A spin glass with unequal bonds on the triangular lattice, repeating every 9 sites

The infinite triangular lattice consists of the integer points (x, y), with metric R² = x² + xy + y². Spins σ = ±1 have H = −Σ J σσ′, with bonds on the pairs at R² = 1. The couplings have periods (3,0) and (0,3). Counting x from 0 along each row, the rows y = 0 to 2 of a cell are abc, def, ghi. Two letters name a bond, which may cross into the next cell. Unless listed, J = 1.

Sample 1: J = −1 on be, bh, ci, de, df, dg, eh, fi; J = −2 on bc, di, ef; J = 2 on af, ah, bd, bi, eg; J = −3 on fh; J = 3 on ab, ac, cg.
Sample 2: J = −1 on ad, eh, gh; J = 2 on ab, ac, ag, bh, di, eg, fh; J = −3 on be, dg; J = 3 on af, bi, hi.
Sample 3: J = −1 on ab, ad, af, bc, bd, de, dg; J = −2 on ac, cg, ef, eg, gi; J = 2 on bi; J = −3 on fi, hi; J = 3 on ah, be, gh.
Sample 4: J = −1 on ac, ag, cf, dg, di, eh, gh; J = 2 on ab, ad, ah, be, gi; J = 3 on af, bc, df, eg, fh.

Bound each sample's ground-state energy per cell, E₀, over all configurations of the infinite lattice.

Per cell, E = −S + 2W, where S is the sum of the strengths |J|, and W is that sum over the broken (positive) terms. A loop with a negative product of J is frustrated: it must break a bond. If such loops are weighted so that those through each term add to at most its strength, their total weight is at most W. Those tried here repeat no letter, and loops must close in the infinite lattice.

Sample 1 has S = 43. Its shortest candidates have 3 terms (abh, adf, bhi, cef, cgi, dfi, efh, egh), and the best weights give W ≥ 5. Breaking bh, ce, ci, df, eh in every cell would pay for these, but gives bcfe no break. Allowing up to 4 terms (24 candidates) gives 7.
The certificate puts weight 1 on abh, dfi, egh, acef, bcfe, bcgi, cgdi. So E₀ ≥ −43 + 2·7 = −29.
Setting σ = +1 only on e, g, h, i, and reversing all spins with each step of (0,3), breaks bc, bh, ce, ci, df, eh, so W = 7 and E₀ = −29. The shortest loops proved 71% of W. A ground state can break terms with spare strength only at zero density, and here these are ab, ac, ad, af, ag, ah, bd, bi, cg, de, eg, fh, hi.

Sample 2 has S = 44. Its shortest candidates have 3 terms (abd, adf, agh, bce, bde, deg, dgi, efh), and the best weights give W ≥ 6. Breaking ad, ah, bc, de, ef, gi in every cell would pay for these, but gives abhg no break. Allowing up to 4 terms (22 candidates) gives 7.
The certificate puts weight 1 on adf, agh, bde, bce, dgi, efh, cgdi. So E₀ ≥ −44 + 2·7 = −30.
Setting σ = +1 only on a, b, d, and reversing all spins with each step of (3,0) or (0,3), breaks ad, bc, ci, de, eh, gh, gi, so W = 7 and E₀ = −30. The shortest loops proved 86% of W. Strength is spare on ab, ac, af, ag, be, bh, bi, cf, dg, eg, fh, fi, hi.

Sample 3 has S = 43. Its shortest candidates have 3 terms (abd, abh, bce, bci, bhi, cef, deg, dfi, efh, egh), and the best weights give W ≥ 7.
The certificate puts weight 1 on abd, bhi, bci, cef, deg, dfi, egh. So E₀ ≥ −43 + 2·7 = −29.
Setting σ = +1 only on a, b, e, i, and reversing all spins with each step of (0,3), breaks ab, bi, ce, dg, di, eh, so W = 7 and E₀ = −29. Strength is spare on ac, af, ag, ah, be, cg, ef, fh, fi, gh, gi, hi.

Sample 4 has S = 42. Its shortest candidates have 3 terms (cef, deg, dfi, efh), and the best weights give W ≥ 3.
The certificate puts weight 1 on cef, deg, dfi. So E₀ ≥ −42 + 2·3 = −36.
Setting σ = +1 only on f, h, i, and reversing all spins with each step of (3,0) or (0,3), breaks dg, di, ef, so W = 3 and E₀ = −36. Strength is spare on ab, ac, ad, af, ag, ah, bc, bd, be, bh, bi, cg, ci, df, eg, eh, fh, gh, gi, hi.

All this took 0.1 s.